A spin-1 Coulomb problem with Rashba coupling

In effective atomic units, H = ½p² + 1.5(S_xp_y − S_yp_x) − 1/r, with spin-1 matrices S. Enclose E, the lowest level with J_z = L_z + S_z = 2, in the 2D continuum.

Bounds, including intermediate ones, are rounded outwards (lower ones down, upper ones up), and each ε up to which W ≥ 0 is proved is rounded down. Gaps and percentages come from the printed numbers.

Without the attraction, H₀ has the lowest band ½p² − √((1.5p_y)² + (1.5p_x)²). Its minimum is at |p| = 1.5, where the energy is E₀ = −1.5²/2 = −1.125.

Absorbing the coupling into a matrix gauge field costs at most (2.25 + 2.25)/2, so the diamagnetic inequality gives E ≥ −2 − 2.25 = −4.25. Giving 0.15p² to the attraction puts its lowest level in this sector, n = 3/2, at −(2/9)/0.3. Then the band of H₀ − 0.15p² starts at −1.5²/1.4 = −45/28. Together, E ≥ −2.3479. From above, the trial function r e^(−λr) with n, m, spin = 3/2, 1, +1 has ⟨H⟩ = 0.5λ² − (2/3)λ, and λ = 0.67 gives E ≤ −0.2222.

To prove E ≥ ε, show that H − ε has no negative eigenvalue. For a share t of the kinetic energy, write H − ε = [t(p² + λ²)/2 − 1/r] + W. The bracket is diagonal in the Sturmians, which are Coulomb functions with the common exponent λ and ⟨1/r⟩ = 1. Its entries are tλn − 1, with n = radial nodes + |m| + ½, so only the first few are negative. If W ≥ 0, then W ≥ WP(PWP)⁻¹PW for any projector P (Aronszajn), and with P on a few Sturmians that leaves a finite matrix. For one function φ, with w = ⟨s, Wφ⟩ on each Sturmian s, the determinant changes sign, so that one negative eigenvalue is lifted, if ⟨φ, Wφ⟩ + Σw²/(tλn − 1) < 0. Sturmians left out of a table have w = 0.

Take t = 0.242, λ = 2 and ε = −1.97. Then the band of H₀ − 0.121p² starts at −1.5²/1.516 ≥ −1.48417. That is at least ε + tλ²/2 = −1.486, so W ≥ 0. For the single Sturmian φ with n, m, spin = 3/2, 1, +1,
  Wφ = [2.274/r − 0.03 + 1.5(S_xp_y − S_yp_x)]φ.
The table has each operator's element between s and φ at λ = 1. By scaling, w is their sum with the weights −0.03/2 = −0.015 and 1.5, plus 2.274 for s = φ.
s (n, m, spin) | overlap | S_xp_y − S_yp_x | w | tλn − 1 | w²/(tλn − 1)
3/2, 1, +1 | 3/2 | 0 | 2.2515 | −0.274 | −18.501
5/2, 1, +1 | −√3/2 | 0 | 0.012990 | 0.21 | 8.04e-4
5/2, 2, 0 | 0 | √6/2 | 1.8371 | 0.21 | 16.071
The last column and ⟨φ, Wφ⟩ = 2.2515 add up to −0.18 < 0. That lifts the bracket's only negative entry, so E ≥ −1.97.

A mixture φ = Σ c·s does better, at t = 0.21, λ = 2 and ε = −1.875. Then the band of H₀ − 0.105p² starts at −1.5²/1.58 = −225/158. That covers ε + tλ²/2 = −1.455. With ⟨X⟩ for ⟨s, Xφ⟩ at λ = 2,
  w = ⟨s, Wφ⟩ = 1.58·n·c − 0.125⟨1⟩ + 1.5⟨S_xp_y − S_yp_x⟩.
s (n, m, spin) | c | ⟨1⟩ | ⟨S_xp_y − S_yp_x⟩ | w | tλn − 1 | w²/(tλn − 1)
3/2, 1, +1 | 20 | 15.000 | −11.023 | 28.991 | −0.37 | −2271.6
5/2, 1, +1 | 0 | −8.6603 | 0 | 1.0825 | 0.05 | 23.436
5/2, 2, 0 | −9 | −11.2500 | 24.4949 | 2.5986 | 0.05 | 135.05
7/2, 1, +1 | 0 | 0 | 4.5000 | 6.7500 | 0.47 | 96.941
7/2, 2, 0 | 0 | 5.0312 | 0 | −0.62890 | 0.47 | 0.842
7/2, 3, −1 | 0 | 0 | −17.428 | −26.142 | 0.47 | 1454.1
Here Σ cw = 556.4 and the last column sums to −561.2. Their total is negative, so E ≥ −1.875.

Now P takes all Sturmians with n ≤ N. The upper bound is Rayleigh–Ritz's in the same shells, with its own λ, and both are checked in interval arithmetic.
N | functions | λ | t | lower | upper | gap/binding | seconds, given λ
3/2 | 1 | 2 | 0.242 | −1.97 | −0.2 | 2.8 | 0.008
5/2 | 3 | 1.9 | 0.222 | −1.847 | −1.11 | 1.2 | 0.008
7/2 | 6 | 1.9 | 0.204 | −1.788 | −1.682 | 0.17 | 0.009
11/2 | 12 | 1.9 | 0.196 | −1.7542 | −1.7428 | 0.018 | 0.009
15/2 | 18 | 1.9 | 0.195 | −1.75024 | −1.74911 | 0.0018 | 0.01
21/2 | 27 | 1.9 | 0.195 | −1.749819 | −1.749787 | 5.1e-5 | 0.01
29/2 | 39 | 1.9 | 0.195 | −1.74980796 | −1.74980774 | 3.5e-7 | 0.01
The binding energy obeys 0.62480774 ≤ E₀ − E ≤ 0.62480796, and relative gaps use its lower end. The earlier lower bounds fall short of the best upper one by 400% (diamagnetic inequality), 95.7% (shared kinetic energy), 35% (one-function projection) and 20% (mixture).

Perturbation theory from −2/9 adds −2.25 (|m| = 2) at second order. Its total, −2.472, is below the best lower bound by 116% of the binding energy.

At N = 21/2 and λ = 1.9, a small t leaves more Sturmians with tλn < 1, and a large t makes W ≥ 0 fail sooner:
t | 1/(tλ) | W ≥ 0 is proved up to ε = | lower
0.02 | 26.3 | −1.1841 | none found
0.05 | 10.5 | −1.2745 | −1.7532
0.1 | 5.26 | −1.4305 | −1.74992
0.195 | 2.70 | −1.7495 | −1.749819
0.39 | 1.35 | −2.5483 | −2.549

The best Ritz function's moments (uncertified), with the first trial's in brackets, are ⟨1/r⟩ ≈ 0.809 (0.447), ⟨r⟩ ≈ 1.53 (2.99), ⟨S_xp_y − S_yp_x⟩ ≈ −1.79 (0) and ⟨S_z⟩ ≈ 0.115 (1.00). The weights of abs(m) = 1, 2 and 3 are 0.3161, 0.4828 and 0.2011.

Other levels, bounded the same way:
sector | level | lower | upper | level − E ≥ | ≤
J_z = 0 | 1 | −3.83057 | −3.83032 | −2.08077 | −2.08051
J_z = 1 | 1 | −3.24994 | −3.24993 | −1.50014 | −1.50012

Varying a factor on the coupling:
factor | E₀ | binding at least | at most
0.3 | −0.10125 | 0.30501 | 0.30502
0.7 | −0.55125 | 0.48964 | 0.48965
1 | −1.125 | 0.62480 | 0.62481
1.4 | −2.205 | 0.79579 | 0.79580